Second-order bounds on the electric field gradient at Br in bromomethane

Bromomethane, H₃CBr, has C–Br in that order along the threefold axis z, and one H in the yz plane. It has C–H = 1.10 Å, C–Br = 1.95 Å and ∠HCBr = 108°. Ĥ is the Coulomb Hamiltonian of 14 electrons (30 more are frozen) in 10 orbitals: 8a₁² 9a₁² 5e⁴ 10a₁² 6e⁴ of Hartree–Fock (RHF) in cc-pVDZ, and the lowest 3 of the 4 virtual combinations closest to the STO-3G space. Its rounded integrals define a finite-basis problem, not the continuum one. Energies are in Eh, with totals counted from E(RHF) = −2612.000 Eh. The Fock levels are 8a₁ −1.056 (55% on Br), 9a₁ −0.894 (41% on Br), 5e −0.606 (52% on C), 10a₁ −0.501 (60% on Br), 6e −0.398 (94% on Br), 11a₁ 0.284 (57% on C) and 7e 0.601 (53% on H). Percentages are uncertified weights of orbitals on sets of like atoms and, below, of vectors in excitations i → a of the RHF determinant (only the largest are listed).

ψ is the lowest of 2528 ¹A′ states (in Cs), and A is the electric field gradient at Br, Σq(3z² − r²)/r⁵ over all other charges q, about that nucleus (in a.u.). Operators are projected on these states. Enclose ⟨A⟩ in ψ with a width quadratic in the error of the trial states φ: configuration interaction truncated by excitation rank. A sharp floor under the second level may be used. Bounds are rounded outwards. Widths are taken from the printed bounds; other table entries, intermediate steps and diagnostics use unrounded values.

As exceptions, shares of the width and ratios quoted in the text come from the printed numbers. The bound s on the sine of φ's angle to ψ is rounded up.

The one-electron matrix of A has the rounded eigenvalues −12.79, −0.09, −0.04 (×2), −0.02, −0.01 (×2), 0.004, 4.63 (×2), and the nuclei and frozen electrons add 0.51. Filling the unrounded ones from either end with 7 pairs gives A₋ = −25.5 ≤ A ≤ A₊ = 18.9. The second ¹A′ level (92% 6e → 11a₁), rounded down, is β = 0.284. A verified Cholesky factorization of Ĥ − β plus a rank-one term proves that only ψ lies below it (this step needs the whole matrix, and is not timed below). Let E and a be the means in φ, r = (Ĥ − E)φ, σ = ‖r‖ and f = (A − a)φ. By Temple and Eckart, the sine of φ's angle to ψ is at most s = σ/√(σ² + (β − E)²).

For x ⊥ φ, subtracting [Ĥ, |x⟩⟨φ| − |φ⟩⟨x|] from A leaves ⟨A⟩ unchanged since ψ is an eigenstate (the hypervirial theorem). In φ, the mean becomes a′ = a − 2⟨r, x⟩ and the spread ρ = ‖f − Kx‖, where K is Ĥ − E projected off φ. Splitting ψ along and across φ then puts ⟨A⟩ between a′ ∓ 2sρ + s²(A∓ − a′ ∓ 2σ‖x‖), and solving Kx ≈ f removes the term linear in s.

CISDTQ has E = −0.0510 and σ = 0.007287, so s = 0.007287/√(0.007287² + 0.3350²) ≈ 0.0218. It has a = 6.7449, ‖f‖ = 7.988 and ⟨r, f⟩ = 0.000300. On f, K has mean 0.62373 and root mean square 0.66132, so the best multiple is x = (0.62373/0.66132²) f = 1.43 f, with ρ = 7.988×√(1 − (0.62373/0.66132)²) ≈ 2.65. With x minimizing ρ among m vectors f, Kf, …:
m | ms | ρ | ‖x‖ | a′ | 2sρ | lower | upper
0 | – | 7.99 | 0 | 6.7449 | 0.347 | 6.38 | 7.10
1 | 31 | 2.65 | 11.4 | 6.7440 | 0.115 | 6.61 | 6.87
2 | 52 | 1.06 | 13.3 | 6.7439 | 0.0462 | 6.68 | 6.80
4 | 84 | 0.199 | 13.8 | 6.7443 | 0.00864 | 6.720 | 6.759
8 | 120 | 0.0186 | 13.8 | 6.7442 | 0.000810 | 6.728 | 6.751
16 | 190 | 0.000258 | 13.8 | 6.7442 | 1.12×10⁻⁵ | 6.728 | 6.751

At m = 8 the bounds are 6.7442 − 0.000810 − 0.000473×(32.24 + 0.20) and 6.7442 + 0.000810 + 0.000473×(12.16 + 0.20). The two terms in ρ are then 7.0% of the width, against 96% at m = 0. The last x is 93% 10a₁ → 11a₁, and its largest contributions to a′ − a are −0.00052 (5e³ 10a₁² → 11a₁² 7e³), −0.00012 (5e⁴ 10a₁ → 11a₁ 7e⁴) and 7.3×10⁻⁵ (5e⁴ 10a₁² → 11a₁² 7e⁴).

Diagonalization gives 6.7442, from which these errors are counted. Each row uses the first m within 15% of its best width, and the last column divides its width by 0.238, the distance from RHF's 6.506 to the uncertified true 6.744 (A₋ or A₊ marks a bound no better than that):
φ | dimension | σ | s | error of a | of the last a′ | width at m = 0 | m used | lower | upper | relative width
RHF | 1 | 0.290 | 0.715 | −0.24 | 0.15 | 42 | 2 | −17 | A₊ | 150
CISD | 136 | 0.0637 | 0.188 | 0.018 | 0.0014 | 7.6 | 4 | 5.4 | 7.4 | 8.4
CISDT | 604 | 0.0577 | 0.171 | −0.011 | 0.0012 | 6.9 | 4 | 5.6 | 7.3 | 7.1
CISDTQ | 1528 | 0.00729 | 0.0218 | 0.00069 | 5.9×10⁻⁶ | 0.72 | 8 | 6.728 | 6.751 | 0.097
CISDTQ5 | 2268 | 0.00476 | 0.0143 | −0.00010 | 3.3×10⁻⁶ | 0.47 | 8 | 6.7372 | 6.7472 | 0.042

From CISD to CISDTQ5, s falls 13-fold, the plain width 16-fold and the corrected one 200-fold. The RHF value, 6.50551, is first excluded by CISDTQ, and CISDTQ5 proves that correlation in this space raises ⟨A⟩ by 0.2316 to 0.2417 a.u. ⟨A⟩ is positive, as CISD is the first to prove. Of the uncertified shift, 0.238, changes of occupation (chiefly 8a₁ −0.004, 5e −0.029, 10a₁ −0.029, 11a₁ +0.035 and 7e +0.033) supply −0.086. The other 0.324 is off-diagonal, A_pq times the density matrix, with its largest term from 10a₁–11a₁ (2×6.17×0.0230 ≈ 0.28).

Changing C–Br from 1.95 Å, with new orbitals, CISDTQ5 gives:
C–Br | RHF | range | s | m | ρ | a′ | lower | upper
1.70 Å | 5.5 | [−28.4, 19.4] | 0.0085 | 8 | 0.013 | 5.5878 | 5.5851 | 5.5890
2.30 Å | 7.03 | [−22.2, 18.6] | 0.029 | 8 | 0.022 | 7.659 | 7.633 | 7.669
2.60 Å | 7.1 | [−20.2, 18.4] | 0.050 | 8 | 0.041 | 8.21 | 8.13 | 8.25
3.10 Å | 6.73 | [−18.3, 18.2] | 0.12 | 8 | 0.067 | 8.84 | 8.48 | 8.99

So ⟨A⟩ rises at each step from 1.70 Å to 3.10 Å.